Relaxation rate of a birth–death process with pairwise autocatalysis

A count n = 0, 1, 2, … rises by one at rate b(n) = 8 + 3n + 2n(n − 1) (inflow + division + pairwise autocatalysis) and falls by one at rate d(n) = 4n + 0.05n(n − 1)(n − 2) (decay + three-body loss). Bound the generator's gap Δ, with no cut-off on n.

Bounds are rounded outwards (lower ones down, upper ones up), and the constant B in Hardy's inequality is rounded up. Percentages come from the printed bounds.

For any observable f, the differences f(n+1) − f(n) decay under a tridiagonal matrix whose row n is −d(n), a(n) = b(n) + d(n+1), −b(n+1). Constants drop out, so its lowest level is Δ. A positive trial vector with successive ratios v(n) gives Chen's Barta-type bound Δ ≥ inf κ(n), κ = a(n) − d(n)/v(n−1) − b(n+1)v(n).
With v = 1, κ = 0.15n² − 4.15n + 1, and runs 1, −3, −6.7, −10.1, −13.2, −16, −18.5, −20.7, −22.6, −24.2, −25.5, −26.5, −27.2, −27.6, …. Its least value is further out, at n = 14, and gives no bound.

From π(n+1)/π(n) = b(n)/d(n+1), the equilibrium π runs 4.1×10⁻¹⁰, 8.2×10⁻¹⁰, 1.1×10⁻⁹, 1.7×10⁻⁹, 2.8×10⁻⁹, 5.4×10⁻⁹, 1.1×10⁻⁸, 2.5×10⁻⁸, 5.8×10⁻⁸, 1.4×10⁻⁷, 3.2×10⁻⁷, 7.5×10⁻⁷, 1.7×10⁻⁶, 3.8×10⁻⁶, 8.4×10⁻⁶, 0.000018, 0.000036, 0.000071, 0.00013, 0.00025, 0.00044, 0.00075, …, with median 39. Hardy's inequality gives Δ ≥ 1/(4B), where B is the largest product of a tail's probability and the resistance Σ1/(πb) between it and the median. From the unrounded π, the largest on each side are 1.237×10⁻⁹ × 1.926×10⁸ for n ≤ 1 and 0.2163 × 0.03111 for n ≥ 45. So Δ ≥ 1/(4 × 0.239) ≥ 1.04.

To force κ ≥ x, take p(n) = b(n+1)v(n) from the pivots p(n) = a(n) − x − b(n)d(n)/p(n−1):
n | b | d | a | p at x = 2.84, rounded down | at 2.85, up
0 | 8 | 0 | 12 | 9.16 | 9.15
1 | 11 | 4 | 19 | 11.356 | 11.342
2 | 18 | 8 | 30.3 | 14.779 | 14.754
3 | 29 | 12.3 | 46.2 | 19.224 | 19.174
4 | 44 | 17.2 | 67 | 24.792 | 24.68
5 | 63 | 23 | 93 | 31.713 | 31.439
6 | 86 | 30 | 124.5 | 40.305 | 39.587
7 | 113 | 38.5 | 161.8 | 51.02 | 49.053
8 | 144 | 48.8 | 205.2 | 64.625 | 59.093
9 | 179 | 61.2 | 255 | 82.646 | 66.768
10 | 218 | 76 | 311.5 | 108.19 | 60.508
11 | 261 | 93.5 | 375 | 146.59 | −31.16
12 | 308 | 114 | 445.8 | 203.43 | –
13 | 359 | 137.8 | 524.2 | 278.17 | –
14 | 414 | 165.2 | 610.5 | 361.79 | –
15 | 473 | 196.5 | 705 | 445.25 | –
16 | 536 | 232 | 808 | 525.87 | –
17 | 603 | 272 | 919.8 | 605.06 | –
18 | 674 | 316.8 | 1040.7 | 684.96 | –
19 | 749 | 366.7 | 1171 | 767.17 | –
20 | 828 | 422 | 1311 | 852.69 | –
21 | 911 | 483 | 1461 | 942.13 | –
22 | 998 | 550 | 1621.3 | 1035.8 | –
23 | 1089 | 623.3 | 1792.2 | 1134 | –
24 | 1184 | 703.2 | 1974 | 1236.9 | –
25 | 1283 | 790 | 2167 | 1344.7 | –
26 | 1386 | 884 | 2371.5 | 1457.5 | –
27 | 1493 | 985.5 | 2587.8 | 1575.4 | –
28 | 1604 | 1094.8 | 2816.2 | 1698.6 | –
29 | 1719 | 1212.2 | 3057 | 1827.4 | –
30 | 1838 | 1338 | 3310.5 | 1961.8 | –
31 | 1961 | 1472.5 | 3577 | – | –
As p(30) ≥ b(31), continue with v = 1. Then κ(31 + j) − 2.84 ≥ 0.15j² + 5.15j + 13.66 ≥ 0, so Δ ≥ 2.84. The pivot −31.16 shows that a finite block has a level at or below 2.85, so Δ ≤ 2.85.

The same two tests, with x optimized:
pivots kept | tail v | Δ ≥ | Δ ≤ | width over the best upper bound | seconds
3 | 1 | none | 5.90 | – | 0.04
6 | 1 | none | 3.37 | – | 0.05
9 | 1 | none | 2.902 | – | 0.04
11 | 1 | none | 2.856 | – | 0.02
14 | 1 | none | 2.8448 | – | 0.03
17 | 1 | none | 2.8438 | – | 0.03
20 | 1 | none | 2.8437 | – | 0.04

So 2.84 ≤ Δ ≤ 2.8437, a width of 0.13% of the upper bound. Hardy reaches 37% of that bound. The test function n has ⟨b⟩/Var n ≈ 3246/42.4, about 26.9 times that bound (uncertified).